An electron in a layer with a Coulomb-like wall potential and an electric field: hypervirial bounds

In effective atomic units, H = −½ d²/dz² + 1/z + 0.25z acts in the 1D continuum region 0 < z < 4, with ψ = 0 on both walls. The electric force is 0.25, towards the left wall. Use moments of the density to locate E, the second level, and its force on the wall at z = R = 4, meaning −∂E/∂R at fixed potential.

Bounds, including intermediate ones, are rounded outwards (lower ones down, upper ones up). Gaps come from the printed numbers.

With z = 4x and e = 32E, u = ψ obeys −u″ + Qu = eu, where Q = 8/x + 32x. Let ∫u² dx = 1 and w = u′(1)². For g(0) = 0, the commutator with g∂ + ∂g gives ⟨Dg⟩ = g(1)w, where Dg = ½g‴ + 2(e − Q)g′ − Q′g. So
  g = x: w = 2e − 8⟨1/x⟩ − 96⟨x⟩
  g = x²: w = 4e⟨x⟩ − 24 − 160⟨x²⟩
  g = x³: w = 6e⟨x²⟩ + 3 − 40⟨x⟩ − 224⟨x³⟩
  g = x⁴: w = 8e⟨x³⟩ + 12⟨x⟩ − 56⟨x²⟩ − 288⟨x⁴⟩
  g = x⁵: w = 10e⟨x⁴⟩ + 30⟨x²⟩ − 72⟨x³⟩ − 352⟨x⁵⟩
  g = x⁶: w = 12e⟨x⁵⟩ + 60⟨x³⟩ − 88⟨x⁴⟩ − 416⟨x⁶⟩
  g = x⁷: w = 14e⟨x⁶⟩ + 105⟨x⁴⟩ − 104⟨x⁵⟩ − 480⟨x⁷⟩
  g = x⁸: w = 16e⟨x⁷⟩ + 168⟨x⁵⟩ − 120⟨x⁶⟩ − 544⟨x⁸⟩
If Dg > 0 inside and g(1) ≤ 0, the two sides have opposite signs, so no level has that e. Dg is linear in e, so checking two energies excludes all between. The windows below are placed knowing the levels, from local-energy bounds.

g = −2x − 3x² − 227x³ + 872x⁴ − 3673x⁶ + 5860x⁷ − 3663x⁸ + 836x⁹ has g(1) = 0 and
  x·Dg = e(−4x − 12x² − 1362x³ + 6976x⁴ − 44076x⁶ + 82040x⁷ − 58608x⁸ + 15048x⁹) + 16 − 609x + 19736x² − 48352x³ − 169532x⁴ + 687388x⁵ − 1224824x⁶ + 2178200x⁷ − 2926496x⁸ + 1992672x⁹ − 508288x¹⁰.
At e = 50 that is 16 − 809x + 19136x² − 116452x³ + 179268x⁴ + 687388x⁵ − 3428624x⁶ + 6280200x⁷ − 5856896x⁸ + 2745072x⁹ − 508288x¹⁰, which stays above 2.1 on 0 < x < 1, coming closest near x = 0.54.
At e = 62 that is 16 − 857x + 18992x² − 132796x³ + 262980x⁴ + 687388x⁵ − 3957536x⁶ + 7264680x⁷ − 6560192x⁸ + 2925648x⁹ − 508288x¹⁰, which stays above 0.13 on 0 < x < 1, coming closest near x = 0.25.
This excludes 50 ≤ e ≤ 62.

g = −7x² + 16x³ − 396x⁴ + 2573x⁵ − 6492x⁶ + 7895x⁷ − 4677x⁸ + 1088x⁹ has g(1) = 0 and
  x·Dg = e(−28x² + 96x³ − 3168x⁴ + 25730x⁵ − 77904x⁶ + 110530x⁷ − 74832x⁸ + 19584x⁹) + 216x − 5392x² + 100486x³ − 578360x⁴ + 1514319x⁵ − 2512512x⁶ + 3536088x⁷ − 3937568x⁸ + 2544288x⁹ − 661504x¹⁰.
At e = 64 that is 216x − 7184x² + 106630x³ − 781112x⁴ + 3161039x⁵ − 7498368x⁶ + 10610008x⁷ − 8726816x⁸ + 3797664x⁹ − 661504x¹⁰, which stays above 7.7x on 0 < x < 1, coming closest near x = 0.89.
At e = 69 that is 216x − 7324x² + 107110x³ − 796952x⁴ + 3289689x⁵ − 7887888x⁶ + 11162658x⁷ − 9100976x⁸ + 3895584x⁹ − 661504x¹⁰, which stays above x on 0 < x < 1, coming closest near x = 0.25.
This excludes 64 ≤ e ≤ 69.

Local-energy bounds show that the second level is the only one between e = 69 and 105, with the next Δ ≈ 52.7 higher. For each degree of g, linear programs extend chains of excluded windows inwards from those two values until the steps become small, each aimed part of the way to the known level and checked exactly. On what is left, any g with g(1) = 1 puts w between the extremes of Dg.
degree | new windows | e ≥ | e ≤ | gap/Δ | w ≥ | w ≤ | seconds
4 | 0 | 69 | 105 | 0.68 | – | – | 0.04
6 | 0 | 69 | 105 | 0.68 | – | – | 0.06
8 | 0 | 69 | 105 | 0.68 | – | – | 0.08
10 | 3 | 71 | 105 | 0.65 | – | – | 0.2
12 | 14 | 75.3 | 81.1 | 0.11 | 71 | 91 | 0.5
14 | 18 | 77.6 | 79.2 | 0.030 | 80.5 | 86.8 | 0.8
16 | 14 | 78.23 | 79.08 | 0.016 | 83.4 | 86.7 | 0.8
The best of these give 2.444 ≤ E ≤ 2.472, and the force w/(2R³) = w/128 lies between 0.651 and 0.678.

The eigenfunction has e ≈ 79.024, ⟨1/x⟩ ≈ 2.7345, ⟨x⟩ ≈ 0.51791 and ⟨x²⟩ ≈ 0.33284 (uncertified), so the first relation reads w ≈ 158.048 − 21.876 − 49.719 ≈ 86.5.